Slowest relaxation of a stirred mixture of 4 species

N particles react by
A + C ⇌ A + D, k = 1 forward, 1 back
A + D ⇌ 2B, k = 2 forward, 1 back
B + C ⇌ B + D, k = 1 forward, 1 back
C + D ⇌ 2D, k = 2 forward, 2 back
at rates k·nn′/N, or k·n(n − 1)/N for like reactants. Bound the master equation's least nonzero decay rate Δ, over all compositions, as N → ∞.

All bounds are rounded outwards (lower ones down, upper ones up). The percentage width comes from the printed bounds.

Write dp/dt = −Hp/N. Detailed balance holds at A:B:C:D = 1:2:2:2, so H is similar to a sum of positive terms hᵢⱼ, one for each pair of particles. It conserves n(B) + 2n(C) + 2n(D). Two particles: H = [[1,−1,0], [−1,3,−2], [0,−2,2]] on AC,AD,BB; H = [[1,−1], [−1,1]] on BC,BD; H = [[2,−4], [−2,4]] on CD,DD; and H = 0 on any other pair. So a pair term has norm 6.

Upper bounds. The fractions obey a′ = −2ad + b², b′ = 4ad − 2b², c′ = −ac + ad − bc + bd − 2cd + 2d², d′ = ac − 3ad + b² + bc − bd + 2cd − 2d². Near an equilibrium, linear observables are eigenfunctions up to an error of order 1/√N, so each nonzero eigenvalue x of the linearized dynamics is at least Δ. Among the species present, its matrix is minus the Jacobian. For absent species it is instead minus the rate matrix of one such particle in that background, which counts as lost when a reaction leaves two of them. A search for equilibria with low x gave these examples. By composition A:B:C:D,
1:0:0:0 has [[0,0,0,0], [0,0,0,0], [0,0,1,−1], [0,0,−1,3]], x²(x² − 4x + 2) = 0, so Δ ≤ 2 − √2 ≤ 0.585787.
0:0:1:0 has [[1,0,0,0], [0,1,0,0], [0,0,0,0], [0,0,0,2]], x(x − 1)²(x − 2) = 0, so Δ ≤ 1.
0:0:1:1 has [[1,0,0,0], [0,0,0,0], [0,0,1,−1], [0,0,−1,1]], x²(x − 1)(x − 2) = 0, so Δ ≤ 1.
18:6:1:1 has [[1,−6,0,18], [−2,12,0,−36], [0,0,13,−13], [1,−6,−13,31]]/13, x²(x − 1)(13x − 44) = 0, so Δ ≤ 1.
1:2:2:2 has [[4,−4,0,2], [−8,8,0,−4], [0,0,7,−7], [4,−4,−7,9]]/7, x²(7x² − 28x + 26) = 0, so Δ ≤ (14 − √14)/7 ≤ 1.466.
1:4:8:8 has [[16,−8,0,2], [−32,16,0,−4], [0,0,21,−21], [16,−8,−21,23]]/21, x²(21x² − 76x + 66) = 0, so Δ ≤ (38 − √58)/21 ≤ 1.447.

Lower bounds. H² sums products of pair terms that coincide (≥ 0), share one particle (T) or are disjoint (R ≥ 0). If T + tR ≥ κH for n particles and some fixed t, averaging over the n-subsets of N particles gives T + tR(n − 3)/(N − 3) ≥ κH(N − 2)/(n − 2). For large N the left side is at most H², so Δ ≥ κ/(n − 2). For n = 3, κ is the least generalized eigenvalue away from the zero mode. On the classes of connected states on which H acts:
AAC,AAD,ABB: H = [[2,−2,0], [−2,6,−2], [0,−4,2]], T = [[4,−8,2], [−8,20,−6], [4,−12,4]], κ² − 4κ + 2 = 0, κ = 2 − √2
ABC,ABD,BBB: H = [[2,−2,0], [−2,4,−6], [0,−2,6]], T = [[4,−6,6], [−6,16,−30], [2,−10,24]], κ² − 6κ + 7 = 0, κ = 3 − √2
ACC,ACD,ADD,BBC,BBD: H = [[2,−1,0,0,0], [−2,6,−6,−2,0], [0,−3,10,0,−2], [0,−2,0,4,−2], [0,0,−4,−2,4]], T = [[2,−4,6,0,0], [−8,32,−64,−10,14], [6,−32,74,10,−18], [0,−10,20,12,−12], [0,14,−36,−12,16]], 11κ⁴ − 138κ³ + 412κ² − 320κ + 44 = 0, κ = 0.1744
BCC,BCD,BDD: H = [[2,−1,0], [−2,4,−6], [0,−3,6]], T = [[2,−4,6], [−8,20,−32], [6,−16,26]], 3κ² − 16κ + 4 = 0, κ = (8 − 2√13)/3
CCD,CDD,DDD: H = [[4,−4,0], [−4,8,−12], [0,−4,12]], T = [[8,−24,48], [−24,80,−168], [16,−56,120]], κ² − 12κ + 4 = 0, κ = 6 − 4√2
So Δ ≥ 0.174.
For n = 4, t = 1, κ is the least generalized eigenvalue away from the zero mode. On the worst classes of connected states on which H acts:
AAAC,AAAD,AABB: H = [[3,−3,0], [−3,9,−2], [0,−6,2]], T + R = [[12,−24,4], [−24,60,−12], [12,−36,8]], κ² − 8κ + 8 = 0, κ = 4 − 2√2
AACC,AACD,AADD,ABBC,ABBD,BBBB: H = [[4,−2,0,0,0,0], [−4,10,−8,−2,0,0], [0,−4,16,0,−2,0], [0,−4,0,5,−3,0], [0,0,−8,−3,7,−12], [0,0,0,0,−2,12]], T + R = [[16,−20,16,2,0,0], [−40,104,−168,−20,20,0], [16,−84,224,14,−36,24], [8,−40,56,28,−28,24], [0,40,−144,−28,72,−168], [0,0,16,4,−28,120]], 11κ⁵ − 408κ⁴ + 5303κ³ − 29694κ² + 70536κ − 52352 = 0, κ = 1.319
ACCC,ACCD,ACDD,ADDD,BBCC,BBCD,BBDD: H = [[3,−1,0,0,0,0,0], [−3,9,−6,0,−2,0,0], [0,−6,15,−15,0,−2,0], [0,0,−5,21,0,0,−2], [0,−2,0,0,6,−2,0], [0,0,−4,0,−4,8,−8], [0,0,0,−6,0,−4,10]], T + R = [[6,−8,6,0,0,0,0], [−24,82,−112,90,−20,14,0], [18,−112,266,−456,20,−36,44], [0,30,−152,414,0,18,−52], [0,−20,20,0,32,−24,16], [0,28,−72,108,−48,84,−112], [0,0,44,−156,16,−56,104]], 286κ⁶ − 14127κ⁵ + 240085κ⁴ − 1769056κ³ + 5637072κ² − 7055936κ + 2461504 = 0, κ = 0.5556
BCCC,BCCD,BCDD,BDDD: H = [[3,−1,0,0], [−3,7,−6,0], [0,−6,11,−15], [0,0,−5,15]], T + R = [[6,−8,6,0], [−24,58,−80,90], [18,−80,178,−312], [0,30,−104,222]], 15κ³ − 362κ² + 1752κ − 1024 = 0, κ = 0.6763
CCCD,CCDD,CDDD,DDDD: H = [[6,−4,0,0], [−6,12,−12,0], [0,−8,18,−24], [0,0,−6,24]], T + R = [[24,−48,48,0], [−72,192,−288,288], [48,−192,456,−864], [0,48,−216,576]], (κ − 12)(κ² − 30κ + 24) = 0, κ = 15 − √201
So Δ ≥ 0.277.

Lower bounds on Δ as n grows. Knabe's version uses only the n-particle gap ε and the pair term's norm, and the other columns are κ/(n − 2):
n | largest matrix | gap ε of H ≥ | Knabe (ε − 6)/(n − 2) | t = 0 | t = 1 | t = 100 | seconds
3 | 5 | 1.87 | none | 0.174 | 0.174 | 0.174 | 0.05
4 | 7 | 2.559 | none | 0.216 | 0.277 | 0.554 | 0.07
5 | 9 | 3.255 | none | 0.248 | 0.366 | 0.585786 | 0.07
7 | 15 | 4.455 | none | 0.292 | 0.515 | 0.585786 | 0.1
10 | 26 | 6.232 | 0.029 | 0.331 | 0.585786 | 0.585786 | 0.2
15 | 51 | 9.175 | 0.244 | 0.343 | 0.585786 | 0.585786 | 0.3
25 | 126 | 15.04 | 0.393 | 0.343 | 0.585786 | 0.585786 | 1

So 0.585786 ≤ Δ ≤ 0.585787, a width of under 0.001% of the upper bound. A worst state (uncertified) at n = 25, t = 100 has mean composition 95:1:3:1%, against 100:0:0:0% for the best equilibrium above.